Closed-walk bounds for the Γ-matrix Kitaev model on the triangle-decorated martini lattice, K = (2, 2, 2, 3, 1)

Eight-level systems, each with seven anticommuting Hermitian matrices Γ that square to 1, sit on the infinite martini lattice with an extra site joined to both ends of every bond. Its 2D cell has ten sites (A1 to A3, B, C1 to C3, D1 to D3), and B(0,−1) is B shifted by (0,−1) cells. Each cell's 18 bonds form five symmetry classes:
class 1, K₁ = 2: A1–A2, A1–A3, A2–A3 (original bonds, making triangles)
class 2, K₂ = 2: A1–C1, A1–C3, A2–C1, A2–C2, A3–C2, A3–C3 (making hexagons)
class 3, K₃ = 2: A1–B(0,−1), A2–B, A3–B(−1,0) (original bonds, making three-arm stars)
class 4, K₄ = 3: A1–D3(0,−1), A2–D1, A3–D2 (making dimers)
class 5, K₅ = 1: B–D1, B–D2(1,0), B–D3 (making three-arm stars)
A site uses a different Γ for each of its bonds in H = Σ K ΓᵢΓⱼ. Bound the ground-state energy per site, e, without assuming a flux sector.

Bounds are rounded outwards (lower ones down, upper ones up), and any percentage after “over” down. Gaps come from the printed bounds.

Kitaev's mapping turns H into free Majorana fermions with conserved bond signs uᵢⱼ = −uⱼᵢ = ±1. For the best signs, e = −⟨|ε|⟩/2, averaged over the eigenvalues ε of Mᵢⱼ = iKuᵢⱼ. Row sums show |ε| ≤ 13. The moments μₙ = ⟨εⁿ⟩ count closed walks, and odd loops cancel against their reverses. Let w₁, w₂ be the mean product of iu around these loops, from −1 (π flux) to 1:
w₁: A1–A2–A3–C3, three squares a cell
w₂: A1–C1–A2–C2–A3–C3, one hexagon a cell
With ΣK² = 29 at A1, 15 at B, 8 at C1 and 10 at D1,
  μ₂ = 78/5
  μ₄ = 2802/5 + (192/5)w₁
  μ₆ = 119382/5 + 4320w₁ + (384/5)w₂
  μ₈ = 5492994/5 + (1634688/5)w₁ + 7680w₂ + (12288/5)v
where −1 ≤ v ≤ 1 averages the three further loops a cell that 8 steps can trace.

Per cell, M maps the amplitudes of six C and D sites onto only four A and B sites, so 1/5 of the modes are zero in every sector. Leaving those out makes μ₀ = 4/5. Cauchy–Schwarz gives e ≥ −√(μ₀μ₂)/2 ≥ −1.7664. An even polynomial that touches t = |ε| from above at 5/2 and 13/2 uses more:
  1643525 + 386364t² − 7248t⁴ + 64t⁶ − 1516320t = (2t − 5)²(2t − 13)²(389 + 72t + 4t²) ≥ 0.
Averaging gives 1516320⟨|ε|⟩ ≤ 24042044/5 − (9216/5)w₁ + (24576/5)w₂, which is at most 24075836/5, at w₁ = −1 and w₂ = 1. So e ≥ −6018959/3790800 > −1.5878.

For a trial sector, take u = 1 along each bond as listed, but −1 on A1–A3 and A3–B(−1,0), repeated in every cell. Then w₁ = −1 and w₂ = 1, and this sector has μ₄ = 522 and μ₆ = 98166/5. Hölder's inequality gives e ≤ −√(μ₂³/μ₄)/2 ≤ −1.3484, and polynomials under |ε| of degree 8, 12 and 60 give −1.4421, −1.4822 and −1.5272. An uncertified band sum is −1.5275.

Any even polynomial above |ε| on [0, 13] bounds e from below once every loop is given its worst flux. A linear program picks one of each degree, and Sturm's theorem checks it. The last two columns describe the uncertified optimum, and like the gap they use the loop relations.
degree | loop types | e ≥ | with loop relations | relative gap to −1.5272 | touches at t | w₁, w₂
2 | 0 | −1.7664 | −1.7664 | 16% | 4.4 | –
4 | 1 | −1.7242 | −1.7242 | 13% | 4.2, 13.0 | −1
6 | 2 | −1.5874 | −1.5874 | 3.9% | 2.5, 6.5 | −0.41, 1
8 | 3 | −1.5820 | −1.5816 | 3.6% | 2.4, 6.4, 13.0 | −0.34, 1
10 | 6 | −1.5532 | −1.5523 | 1.6% | 1.7, 5.1, 6.8 | −0.76, 1
12 | 61 | −1.5518 | −1.5508 | 1.5% | 1.6, 5.0, 6.7, 13.0 | −0.85, 1
14 | 304 | −1.5451 | −1.5410 | 0.90% | 1.3, 4.0, 5.9, 7.0 | −0.88, 0.88
The 3487 loop relations at degree 14 are among the linear inequalities that follow when two loops' signs fix that of a third.

The best lower bound is the table's entry for degree 14 with loop relations, from a separate polynomial that isn't printed. So −1.5410 ≤ e ≤ −1.5272. At degree 14 with the loop relations, w₁ ≥ 0.69 would force e ≥ −1.5270, so over 15% of those squares have π flux. The 0.0138 between the bounds is too wide for this energy argument to fix the sign of w₁ or w₂.